The order of the low levels of two electrons on charges 3/2, 1 and 1 (line, R = 1.25 bohr)

Two electrons move in the continuum around fixed point charges: X(1), X(2) and X(3) lie on a line in that order, with spacing R, where R = 1.25. In atomic units Ĥ = h₁ + h₂ + 1/r₁₂, with h = −∇²/2 − (3/2)/r_X(1) − 1/r_X(2) − 1/r_X(3). Energies omit the Coulomb energy among the centres, 1/1.25 + (3/2)/1.25 + (3/2)/2.5 = 2.6. The point group is C∞v, of whose rotations about the z axis only multiples of 45° are used to sort the states. Levels are numbered 1¹Σ⁺, 2¹Σ⁺, … in each sector. How much of their order can be proved?

Bounds are rounded outwards (lower ones down, upper ones up). Gaps come from the printed numbers.

The states of h below −0.293 are counted by the eigenvalues above 1 of its Birman–Schwinger kernel. Expanding that in 1518 Sturmians, with a bound on the rest, shows that eigenvalue number 31 is at most 0.97, so there are only 30: 10×σ + 6×π + 3×δ + φ. Gaussian orbitals |i⟩ approximate those, and 3×σ + 2×π more allow for correlation. Bounds on their residuals prove h ≥ Σ eᵢ|i⟩⟨i| − 0.293(1 − P), where P projects on all 37. These are the main ones used below, with their radius about the centre of charge, their mean inverse distance from each kind of centre (which shows where they sit) and their e:

orbital | √⟨r²⟩ | ⟨1/r_X(1)⟩ | ⟨1/r_X(2)⟩ | ⟨1/r_X(3)⟩ | e
1σ | 1.19 | 1.26 | 1.17 | 0.61 | −2.5057
2σ | 1.62 | 0.90 | 0.84 | 0.99 | −1.7741
1π | 2.15 | 0.54 | 0.59 | 0.47 | −1.1226
3σ | 2.58 | 0.53 | 0.71 | 0.59 | −1.0116
4σ | 2.9 | 0.53 | 0.44 | 0.48 | −0.8335
5σ | 3.8 | 0.37 | 0.35 | 0.37 | −0.6966

Without repulsion a configuration has its bare energy, the sum of its e. A state with an electron outside P is only known to lie above −2.5057 − 0.293 = −2.7987, a ceiling on every bound from these orbitals. Bazley's projection restores part of the repulsion: by Cauchy–Schwarz, 1/r₁₂ is at least the operator that is (Q r₁₂ Q)⁻¹ on a set Q of configurations and 0 elsewhere, so that replacement lowers every level. Here Q holds all 1369 products, and the true Ĥ in the same space gives upper bounds (30 s). Each gap is relative to the level's distance below the one-electron ion at −2.505.

level | leading configuration (uncertified) | its bare energy | lower | upper | gap
1¹Σ⁺ | (1σ)² 93% | −2.5057 − 2.5057 = −5.0114 | −4.236 | −4.199 | 2.2%
1³Σ⁺ | 1σ 2σ 98% | −2.5057 − 1.7741 = −4.2798 | −3.791 | −3.782 | 0.70%
2¹Σ⁺ | 1σ 2σ 86% | −2.5057 − 1.7741 = −4.2798 | −3.550 | −3.501 | 4.9%
1³Π | 1σ 1π 94% | −2.5057 − 1.1226 = −3.6283 | −3.182 | −3.172 | 1.5%
1¹Π | 1σ 1π 86% | −2.5057 − 1.1226 = −3.6283 | −3.130 | −3.110 | 3.3%
2³Σ⁺ | 1σ 3σ 86% | −2.5057 − 1.0116 = −3.5173 | −3.117 | −3.109 | 1.3%
3¹Σ⁺ | 1σ 3σ 64% | −2.5057 − 1.0116 = −3.5173 | −3.059 | −3.036 | 4.3%
4¹Σ⁺ | (2σ)² 45% | −1.7741 − 1.7741 = −3.5482 | −3.003 | −2.985 | 3.8%
3³Σ⁺ | 1σ 4σ 80% | −2.5057 − 0.8335 = −3.3392 | −2.970 | −2.956 | 3.1%
4³Σ⁺ | 1σ 5σ 84% | −2.5057 − 0.6966 = −3.2023 | −2.915 | −2.907 | 2.0%
5¹Σ⁺ | 1σ 5σ 63% | −2.5057 − 0.6966 = −3.2023 | −2.911 | −2.891 | 5.2%

The same calculation puts every other level at −2.879 or above, so exactly 5·1 + 1·2 + 4·3 + 1·6 = 25 states lie lower, counting each level's spin and spatial degeneracy. The proved order is 1¹Σ⁺ < 1³Σ⁺ < 2¹Σ⁺ < 1³Π < {1¹Π, 2³Σ⁺} < 3¹Σ⁺ < 4¹Σ⁺ < 3³Σ⁺ < {4³Σ⁺, 5¹Σ⁺}, with overlapping enclosures in braces.

Separate Temple–Lehmann bounds with correlated Gaussians narrow 1¹Σ⁺ to [−4.2039224, −4.2039015], 1³Σ⁺ to [−3.7837838, −3.7837625], 2¹Σ⁺ to [−3.50906, −3.50885] and 1³Π to [−3.174496, −3.174290].

Where one configuration makes up at least half of both a triplet and a singlet of the same symmetry, the best of these enclosures test Hund's rule. The means are those of the pure configuration in each spin:

configuration | levels | ⟨r₁₂⟩ | ⟨1/r₁₂⟩ | singlet − triplet | lower level
1σ 2σ | 1³Σ⁺, 2¹Σ⁺ | 2.22, 1.56 | 0.519, 0.886 | [0.2747025, 0.2749338] | triplet
1σ 1π | 1³Π, 1¹Π | 2.39, 2.13 | 0.490, 0.608 | [0.044290, 0.064496] | triplet
1σ 3σ | 2³Σ⁺, 3¹Σ⁺ | 2.66, 2.54 | 0.452, 0.600 | [0.050, 0.081] | triplet
1σ 5σ | 4³Σ⁺, 5¹Σ⁺ | 3.75, 3.73 | 0.319, 0.353 | [−0.004, 0.024] | undecided